The order of the levels of a spiked oscillator

In the continuum in three dimensions, H = −∇² + V(r) (ħ = 1, mass ½), with V(r) = r² + 1/r⁶. A level's label starts with its number of radial nodes plus one. In what order do the lowest levels come, and how short a proof does each step have?

Bounds are rounded outwards (lower ones down, upper ones up), and each staircase's heights away from the curve that it bounds, sometimes with an extra margin. Gaps between levels come from the printed numbers.

At a fixed energy ε, the reduced radial function obeys w″ = Qw, with Q = ℓ(ℓ + 1)/r² + (V − ε). By Sturm's theorem its zeros count the sector's levels below ε, and raising Q can only remove zeros. So a staircase above Q can prove that one level is below ε, and a staircase below Q that the next is above. The table lists consecutive levels from a validated integration, with the running number of states, not counting spin. It then gives the uncertified kinetic energy, the gap to the next level, between the middles of their intervals and relative to the lower one's kinetic energy, a separating ε, and the fewest steps found for the two staircases, with at most 60 each and round radii.

level | E between | states | ⟨T⟩ | gap | ε | steps
1s | 4.659 and 4.660 | 1 | 1.47 | 64% | 5.1 | 18 + 9
1p | 5.607 and 5.608 | 4 | 2.23 | 71% | 6.4 | 10 + 4
1d | 7.192 and 7.193 | 9 | 3.32 | 56% | 8.1 | 9 + 3
1f | 9.062 and 9.063 | 16 | 4.42 | 3.3% | – | none found
2s | 9.206 and 9.207 | 17 | 3.56 | 22% | 9.6 | 31 + 25
2p | 9.975 and 9.976 | 20 | 4.19 | 25% | 10.5 | 23 + 7
1g | 11.024 and 11.025 | 29 | 5.47 | 6.2% | – | none found
2d | 11.365 and 11.366 | 34 | 5.22 | 32% | 12.2 | 15 + 4
1h | 13.011 and 13.012 | 45 | 6.48 | – | – | –

Two of these pairs of staircases are written out below. On a step of height ±k², let a be k times its length. Then y = w′/w becomes k(y + k tanh a)/(k + y tanh a) for +k², and k(y − k tan a)/(k + y tan a) for −k². w starts at zero, and the last step adds a zero if it's entered with y < −k. A wall is an infinitely high step, which starts w at zero or ends the count. Each row gives the radius where a step ends, its height (proved in interval arithmetic), a, the new y and the zeros so far. The proof itself uses unrounded a and y.

For 2p < 10.5, Q = 1/r⁶ + 2/r² − 10.5 + r², and a staircase above Q must give at least two zeros:
r | height | a | y | zeros
0.43 | wall | – | ∞ | 0
0.53 | 158.7 | 1.260 | 14.80 | 0
0.61 | 42.02 | 0.5186 | 8.568 | 0
0.68 | 14.66 | 0.2680 | 6.035 | 0
0.75 | 4.41 | 0.1470 | 4.468 | 0
0.82 | −0.76 | 0.06102 | 3.362 | 0
0.9 | −3.56 | 0.1509 | 2.419 | 0
0.99 | −5.33 | 0.2078 | 1.583 | 0
1.1 | −6.41 | 0.2785 | 0.7286 | 0
1.6 | −7.07 | 1.329 | −4.767 | 0
2.2 | −5.23 | 1.372 | 1.724 | 1
2.35 | −4.6 | 0.3217 | 0.7959 | 1
2.5 | −3.92 | 0.2970 | 0.1691 | 1
2.6 | −3.44 | 0.1855 | −0.1759 | 1
2.7 | −2.93 | 0.1712 | −0.4803 | 1
2.8 | −2.4 | 0.1549 | −0.7590 | 1
2.95 | −1.56 | 0.1873 | −1.125 | 1
3.1 | −0.68 | 0.1237 | −1.479 | 1
3.3 | 0.58 | 0.1523 | −1.930 | 1
3.5 | 1.92 | 0.2771 | −2.495 | 1
3.8 | 4.08 | 0.6060 | −4.229 | 1
4.7 | 11.69 | 3.077 | 3.559 | 2
∞ | wall | – | – | 2

For 1g > 10.5, Q = 1/r⁶ + 20/r² − 10.5 + r², and a staircase below Q must give no zeros:
r | height | a | y | zeros
1.15 | 6.37 | 2.902 | 2.539 | 0
1.45 | 1.22 | 0.3314 | 1.667 | 0
1.7 | −0.65 | 0.2016 | 1.056 | 0
2.6 | −1.55 | 1.120 | −0.5515 | 0
2.9 | −0.78 | 0.2650 | −0.9525 | 0
3.3 | 0.28 | 0.2117 | −1.348 | 0
∞ | 2.22 | – | k ≈ 1.490 | 0

For 2d < 12.2, Q = 1/r⁶ + 6/r² − 12.2 + r², and a staircase above Q must give at least two zeros:
r | height | a | y | zeros
0.55 | wall | – | ∞ | 0
0.72 | 44.07 | 1.129 | 8.190 | 0
0.86 | 7.08 | 0.3725 | 4.359 | 0
1 | −0.87 | 0.1306 | 2.625 | 0
1.15 | −4.19 | 0.3070 | 1.405 | 0
1.35 | −5.9 | 0.4858 | 0.09376 | 0
1.9 | −6.9 | 1.445 | −16.10 | 0
2.5 | −4.98 | 1.339 | 0.8645 | 1
2.7 | −4.08 | 0.4040 | 0.0008399 | 1
2.9 | −3.07 | 0.3504 | −0.6395 | 1
3.1 | −1.96 | 0.2800 | −1.200 | 1
3.3 | −0.75 | 0.1732 | −1.783 | 1
3.6 | 1.23 | 0.3327 | −2.950 | 1
4.4 | 7.48 | 2.188 | 5.465 | 2
∞ | wall | – | – | 2

For 1h > 12.2, Q = 1/r⁶ + 30/r² − 12.2 + r², and a staircase below Q must give no zeros:
r | height | a | y | zeros
1.55 | 2.76 | 2.575 | 1.681 | 0
2.95 | −1.24 | 1.559 | −0.7190 | 0
3.4 | −0.05 | 0.1006 | −1.098 | 0
∞ | 1.95 | – | k ≈ 1.396 | 0